Blume–Emery–Griffiths model on the honeycomb lattice, with J₁, J₂, J₃, J₄, K₁ and D

The infinite honeycomb lattice consists of the integer points (x, y) with x − y not divisible by 3, with metric R² = x² + xy + y². Each site has a spin S = 0 or ±1, and H = Σ J SᵢSⱼ + Σ K Sᵢ²Sⱼ² + Σ D Sᵢ², counting each pair once, with couplings labelled by symmetry class.

class | R² | example | pairs per site
1 | 1 | (1,0) to (0,1) | 3/2
2 | 3 | (2,0) to (0,1) | 3
3 | 4 | (−1,0) to (1,0) | 3/2
4 | 7 | (−2,0) to (0,1) | 3

Bound the ground-state energy per site, E₀, for (J₁, J₂, J₃, J₄, K₁, D) = (12, −5, −3, −3, 12, 14), (3, 1, −1, 1, 2, 3) and (5, 3, 2, 1, 5, 1).

With spatial averages Q = ⟨S²⟩, C = ⟨SᵢSⱼ⟩ and X = ⟨Sᵢ²Sⱼ²⟩, the energy per site is E = (3/2)J₁C₁ + 3J₂C₂ + (3/2)J₃C₃ + 3J₄C₄ + (3/2)K₁X₁ + DQ. An inequality that holds in every state of a small cluster can be averaged over all the cluster's symmetry images. That makes it a linear constraint on these moments in any configuration, periodic or not. Below, a, b, c, … are the values on a cluster's sites, in order, and brackets give the classes of their pairs. Each step adds a constraint that the last optimum violates, and minimizes E again. The steps were picked from a wider search, with the final certificate known.

For (12, −5, −3, −3, 12, 14), E = 14Q + 18C₁ − 15C₂ − (9/2)C₃ − 9C₄ + 18X₁. Term by term, E ≥ −93/2 at the moments (Q, C₁, C₂, C₃, C₄, X₁) = (0, −1, 1, 1, 1, 0).
On the pair a (2,0), b (0,1) [in class 2], the integer N = a−b has ⟨N⟩ = 0 and ⟨N²⟩ = 2Q − 2C₂, so N(N−1) ≥ 0 gives L₁ = Q − C₂ ≥ 0. It was −1 at the last optimum; now linear programming gives E ≥ −65/2 at (1, −1, 1, 1, 1, 0).
On (1,0), (0,1) [in class 1], ab + a²b² ≥ 0 in all 3² states, so L₂ = C₁ + X₁ ≥ 0. It was −1; now E ≥ −29/2 at (1, −1, 1, 1, 1, 1).
On the triangle a (0,−1), b (1,0), c (2,0) [bc in class 1; ab in 2; ac in 4], 2a² − 2ab − 2ac + bc + b²c² ≥ 0 in all 3³ states, so L₃ = 2Q + C₁ − 2C₂ − 2C₄ + X₁ ≥ 0. It was −2; now E ≥ −11/2 at (1, −1, 1, 1, 0, 1).
On (−1,0), (1,0), (0,1) [bc in 1; ac in 2; ab in 3], 2a² − 2ab − 2ac + bc + b²c² ≥ 0 in all 3³ states, so L₄ = 2Q + C₁ − 2C₂ − 2C₃ + X₁ ≥ 0. It was −2; now E ≥ −1 at (1, −1, 1, 0, 0, 1).
On the sites of L₄, a² + c² − ab − 2ac + bc ≥ 0 in all 3³ states, so L₅ = 2Q + C₁ − 2C₂ − C₃ ≥ 0. It was −1, but (1, 0, 1, 0, 0, 0) still reaches −1.
On the sites of L₂, −a² − b² + a²b² ≥ −1 in all 3² states, so L₆ = 1 − 2Q + X₁ ≥ 0. It was −1; now E ≥ −1/2 at (1/2, 0, 1/2, 0, 0, 0).
The certificate is E + 1/2 = (21/2)L₂ + (9/2)L₃ + (3/2)L₄ + (3/2)L₅ + (1/2)L₆ + X₁, in which no term is negative. From above, a search of periodic cells suggests S = −1 where x − y ≡ 2 mod 3; otherwise S = 0 (2-site cell). Per cell SᵢSⱼ sums to 0 over 3, 3 over 6, 0 over 3 and 0 over 6 pairs, which matches the optimum, so E₀ = −1/2.
Relative to the ordering energy (a uniformly random configuration’s energy minus this one’s), 52/3 + 1/2 = 107/6, the gap went 258%, 179%, 79%, 28%, 2.8%, 2.8%, 0, and dropping one constraint reopens it to 59% (L₂), 50% (L₃), 8.4% (L₄), 2.8% (L₅) or 2.8% (L₆). For general couplings the multipliers are (3J₁ + 3J₂)/2 on L₂, −3J₄/2 on L₃, (3J₂ − 3J₃ − 3J₄)/2 on L₄, (3J₃ + 6J₄ − 6J₂)/2 on L₅, (−3J₂ − D)/2 on L₆ and (3J₃ + 6J₄ + 3K₁ + D − 3J₁ − 3J₂)/2 on X₁. Varying J₃ alone, the proof holds for −11/3 ≤ J₃ ≤ −2.

For (3, 1, −1, 1, 2, 3), E = 3Q + (9/2)C₁ + 3C₂ − (3/2)C₃ + 3C₄ + 3X₁. With L₁ to L₆, E ≥ −9 at (0, −1, −1, 1, −1, 1).
On (−1,0), (1,0) [in class 3], (a−b)(a−b−1) ≥ 0 gives L₇ = Q − C₃ ≥ 0. It was −1; now E ≥ −15/2 at (0, −1, −1, 0, −1, 1).
On the sites of L₂, a² + b² − 2a²b² ≥ 0 in all 3² states, so L₈ = Q − X₁ ≥ 0. It was −1; now E ≥ −6 at (0, 0, −1, 0, −1, 0).
On a (0,−1), b (1,0), c (2,0), d (−1,1) [bc in 1; ab, ad, bd in 2; ac, cd in 4], a² + c² + d² + ab + 2ac + 2ad + bc + bd + 2cd ≥ 0 in all 3⁴ states, so L₉ = 3Q + C₁ + 4C₂ + 4C₄ ≥ 0. It was −8; now E ≥ −3/2 at (1, −1, −1, 1, 1/2, 1).
On the centred triangle a (1,−1), b (1,0), c (2,0), d (0,1), add these lines, whose means follow the arrows:
  −2b² → −2Q
  ab + bc + bd → 3C₁
  2(ac + ad + cd) → 6C₂
  a²b² + b²c² + b²d² → 3X₁
Over 3⁴ states the least sum is −2, so L₁₀ = 2 − 2Q + 3C₁ + 6C₂ + 3X₁ ≥ 0. It was −6, but (1, −1, 0, 1, −1/2, 1) still reaches −3/2.
On (−1,0), (1,0), (0,2) [bc in 2; ab in 3; ac in 4], a² + b² − 2ab + ac − bc ≥ 0 in all 3³ states, so L₁₁ = 2Q − C₂ − 2C₃ + C₄ ≥ 0. It was −1/2; now E ≥ −9/8 at (1, −1, 0, 3/4, −1/2, 1).
On the rectangle a (0,−1), b (−1,0), c (1,0), d (0,1) [ab, cd in 1; ac, bd in 2; ad, bc in 3], N = a+b−c−d has ⟨N⟩ = 0 and ⟨N²⟩ = 4Q + 4C₁ − 4C₂ − 4C₃, so N(N−1) ≥ 0 gives L₁₂ = Q + C₁ − C₂ − C₃ ≥ 0. It was −3/4; now E ≥ −1/2 at (1/2, −1/6, −1/6, 1/2, −1/6, 1/6).
The certificate is E + 1/2 = (9/4)L₂ + (2/3)L₉ + (1/4)L₁₀ + (1/3)L₁₁ + (5/6)L₁₂. Take S = −1 at (0,1), (2,1); S = +1 at (3,1), (1,3); otherwise S = 0, with periods (2,2), (−2,4) (8-site 2×2 cell). Per cell SᵢSⱼ sums to −2 over 12, −4 over 24, 6 over 12 and −4 over 24 pairs, which matches the optimum, so E₀ = −1/2.
Relative to the ordering energy, 10/3 + 1/2 = 23/6, the gap went 222%, 183%, 143%, 26%, 26%, 16%, 0, and dropping one constraint reopens it to 42% (L₂), 78% (L₉), 26% (L₁₀), 0.93% (L₁₁) or 16% (L₁₂). The simpler choice of S = 0 everywhere has moments (0, 0, 0, 0, 0, 0), so the certificate's nonzero term is L₁₀ = 2, and it lies (1/4)·2 = 1/2 above the lower bound.

For (5, 3, 2, 1, 5, 1), E = Q + (15/2)C₁ + 9C₂ + 3C₃ + 3C₄ + (15/2)X₁. With L₁ to L₁₂, E ≥ −5 at (0, 0, −1/3, −1, 1/3, 0).
On (2,0), (0,1), (1,2) [all pairs in class 2], a² + b² + c² + 2ab + 2ac + 2bc ≥ 0 in all 3³ states, so L₁₃ = Q + 2C₂ ≥ 0. It was −2/3; now E ≥ −47/10 at (2/5, 0, −1/5, −1, −1/10, 0).
On the sites of L₁₁, a² + b² + 2ab + ac + bc ≥ 0 in all 3³ states, so L₁₄ = 2Q + C₂ + 2C₃ + C₄ ≥ 0. It was −3/2; now E ≥ −11/4 at (1, −1, 0, −3/4, −1/2, 1).
On (1,0), (2,0), (0,1) [ab, ac in 1; bc in 2], 2a² + b² + c² + 2ab + 2ac + 2bc − a²b² − a²c² ≥ 0 in all 3³ states, so L₁₅ = 2Q + 2C₁ + C₂ − X₁ ≥ 0. It was −1; now E ≥ −233/88 at (8/11, −5/11, −1/11, −45/88, −15/44, 5/11).
On a (1,−1), b (1,0), c (2,0), d (0,1), e (2,1), f (0,2), add:
  ab + bc + bd + ce + df → 5C₁
  ac + ad + be + bf + cd + ef → 6C₂
  cf + de → 2C₃
  ae + af → 2C₄
  a²b² + c²e² + d²f² → 3X₁
Over 3⁶ states the least sum is −1, so L₁₆ = 1 + 5C₁ + 6C₂ + 2C₃ + 2C₄ + 3X₁ ≥ 0. It was −95/44; now E ≥ −49/38 at (4/19, 0, −2/19, −5/38, −1/19, 0).
On a (1,−1), b (1,0), c (2,0), d (−1,1), e (0,1), f (0,2), add:
  2(a² + c² + d² + f²) → 8Q
  ab + bc + de + ef → 4C₁
  4(ac + df) + 2(ae + bd + bf + ce) → 16C₂
  4(ad + cf) → 8C₃
  4(af + cd) → 8C₄
  a²b² + b²c² + d²e² + e²f² → 4X₁
Over 3⁶ states the least sum is 0, so L₁₇ = 2Q + C₁ + 4C₂ + 2C₃ + 2C₄ + X₁ ≥ 0. It was −7/19; now E ≥ −7/6 at (1/3, 0, −1/6, −1/2, 1/2, 0).
The certificate is E + 7/6 = (4/3)L₂ + (1/3)L₁₃ + (7/6)L₁₆ + (1/3)L₁₇ + (7/3)X₁. Take S = −1 at (1,0); S = +1 at (2,1); otherwise S = 0, with periods (3,0), (0,3) (6-site √3×√3 cell). Per cell SᵢSⱼ sums to 0 over 9, −3 over 18, 0 over 9 and 0 over 18 pairs, and the moments are (1/3, 0, −1/6, 0, 0, 0), so E₀ = −7/6.
Relative to the ordering energy, 4 + 7/6 = 31/6, the gap went 74%, 68%, 31%, 29%, 2.4%, 0, and dropping one constraint reopens it to 3.2% (L₂), 1.6% (L₁₃), 11% (L₁₆) or 2.4% (L₁₇). The simpler choice of S = −1 where x − y ≡ 1 mod 6; S = +1 for 4; otherwise S = 0 (4-site cell) has moments (1/2, 0, −1/6, 0, 0, 0), so the certificate's nonzero terms are L₁₃ = 1/6 and L₁₇ = 1/3, and it lies (1/3)·(1/6) + (1/3)·(1/3) = 1/6 above the lower bound.

The searches whose results were kept took 0.5 s.